Enclosing the natural occupation numbers of NHCHCHO

C₂H₃NO is the planar all-trans zigzag NH–CH–CH–O, numbered 1 to 4 in that order. Its chain bonds lie in the yz plane at ±30° to +y, with the even atoms towards +z, and all its angles are 120°, with the zigzag continued by the H on N1. It has N1–C2 = 1.27, C2–C3 = 1.49, C3–O4 = 1.21, N–H = 1.01 and C–H = 1.09 Å. Ĥ is the Coulomb Hamiltonian of 4 π electrons (26 more are frozen) in 4 orbitals: π₁² π₂² of Hartree–Fock (RHF) in cc-pVDZ, and the 2 virtual π combinations closest to the STO-3G space. Its rounded integrals define a finite-basis problem, not the continuum one. Energies are in mEh, with totals counted from E(RHF) = −206.772 Eh. The Fock levels are π₁ −555 (45% on O4), π₂ −453 (47% on N1), π₃ 156 and π₄ 335. Percentages are uncertified weights of orbitals on atoms and, below, of vectors in excitations i → a of the RHF determinant (only the largest are listed).

ψ is the lowest of 20 ¹A′ states (in Cs), and n₁ ≥ … ≥ n₄ are the eigenvalues of its spin-summed one-electron density matrix. Given sharp floors L under its energy and β under the next level, bound them from the energies E and occupations of trial states φ: the normalized Møller–Plesset wavefunctions through a given order. Bounds are rounded outwards. Widths are taken from the printed bounds; other table entries, intermediate steps and diagnostics use unrounded values.

As an exception, sums of occupations come from their rounded bounds. The margin (±) from Weyl's inequality is rounded up.

The second ¹A′ level (25% π₁ → π₃), rounded down, is β = 329. A verified Cholesky factorization of Ĥ − β plus a rank-one term proves that only ψ lies below it (this step needs the whole matrix, and is not timed below). A converged Temple bound gives L ≈ −61.588. By Eckart, the angle between φ and ψ has sin²θ ≤ (E − L)/(β − L). Half of any orbital's occupation is a probability, sin²α, and no measurement separates two states by more than their angle, so α moves by at most θ. By min–max this holds for each n_k.

Order 2 lies 2.9608 above L, so θ ≤ arcsin √(2.9608/390.588) ≈ 0.08718. Its n₃ = 0.0626 has α = 0.1778, so ψ's lies between 2 sin²(0.1778 − θ) and 2 sin²(0.1778 + θ), in [0.016, 0.138]. Its n₂ = 1.9452 has α = 1.4046, so ψ's lies between 2 sin²(1.4046 − θ) and 2 sin²(1.4046 + θ), in [1.874, 1.988]. Weyl's inequality with the trace distance gives only n₃ = 0.0626 ± 0.175, which does not even prove it positive. The last column divides by the uncertified true n₃ = 0.0973.
φ | dimension | ms to find φ | E − L | θ ≤ | true θ (uncertified) | n₂ of φ | of ψ | n₃ of φ | of ψ | width/n₃
RHF | 1 | <0.1 | 61.6 | 0.409 | 0.28 | 2 | [1.684, 2] | 0 | [0, 0.316] | 3.2
order 1 | 15 | 0.2 | 13.1 | 0.185 | 0.13 | 1.9741 | [1.827, 2] | 0.0297 | [0, 0.182] | 1.9
order 2 | 20 | 0.3 | 2.96 | 0.0872 | 0.064 | 1.9452 | [1.874, 1.988] | 0.0626 | [0.016, 0.138] | 1.3
order 3 | 20 | 0.4 | 0.684 | 0.0419 | 0.030 | 1.9280 | [1.893, 1.956] | 0.0816 | [0.051, 0.118] | 0.69
order 4 | 20 | 0.4 | 0.160 | 0.0203 | 0.014 | 1.9193 | [1.902, 1.935] | 0.0908 | [0.074, 0.109] | 0.36
order 6 | 20 | 0.6 | 0.00878 | 0.00475 | 0.0034 | 1.9135 | [1.9096, 1.9174] | 0.0965 | [0.0924, 0.1007] | 0.085
order 8 | 20 | 0.7 | 0.000525 | 0.00116 | 0.00096 | 1.9126 | [1.9116, 1.9136] | 0.0973 | [0.0962, 0.0983] | 0.022

With order 8's θ ≤ 0.00116:
occupation | φ's natural orbital | in φ | α | in ψ
n₁ | 97% π₁ | 1.9371 | 1.3925 | [1.9362, 1.9379]
n₂ | 97% π₂ | 1.9126 | 1.3601 | [1.9116, 1.9136]
n₃ | 99% π₃ | 0.0973 | 0.2224 | [0.0962, 0.0983]
n₄ | 99% π₄ | 0.0531 | 0.1636 | [0.0523, 0.0539]

The weak occupations, from n₃ on, add up to [0.1485, 0.1522], while 4 less the others gives [0.1485, 0.1522]. Between 0.02 and 1.98, a common rule for choosing active orbitals, lie n₁ to n₄, and provably no others. Lowering L by 0.1 would widen n₃ to [0.083, 0.112], by 1 to [0.058, 0.146] and by 10 to [0.008, 0.277].

Varying C2–C3, with new orbitals, order 8 gives:
C2–C3 | E − L | β − L | θ ≤ | n₂ of φ | of ψ | n₃ of φ | of ψ
1.30 Å | 0.00156 | 355 | 0.00210 | 1.8958 (π₂) | [1.8939, 1.8977] | 0.1149 (π₃) | [0.1129, 0.1169]
1.49 Å | 0.000525 | 391 | 0.00116 | 1.9126 (π₂) | [1.9116, 1.9136] | 0.0973 (π₃) | [0.0962, 0.0983]
1.60 Å | 0.000339 | 410 | 0.000909 | 1.9171 (π₂) | [1.9164, 1.9179] | 0.0914 (π₃) | [0.0906, 0.0922]
1.80 Å | 0.000243 | 440 | 0.000743 | 1.9213 (π₂) | [1.9207, 1.9220] | 0.0845 (π₃) | [0.0838, 0.0851]

So n₃ falls at each step from 1.30 Å to 1.80 Å.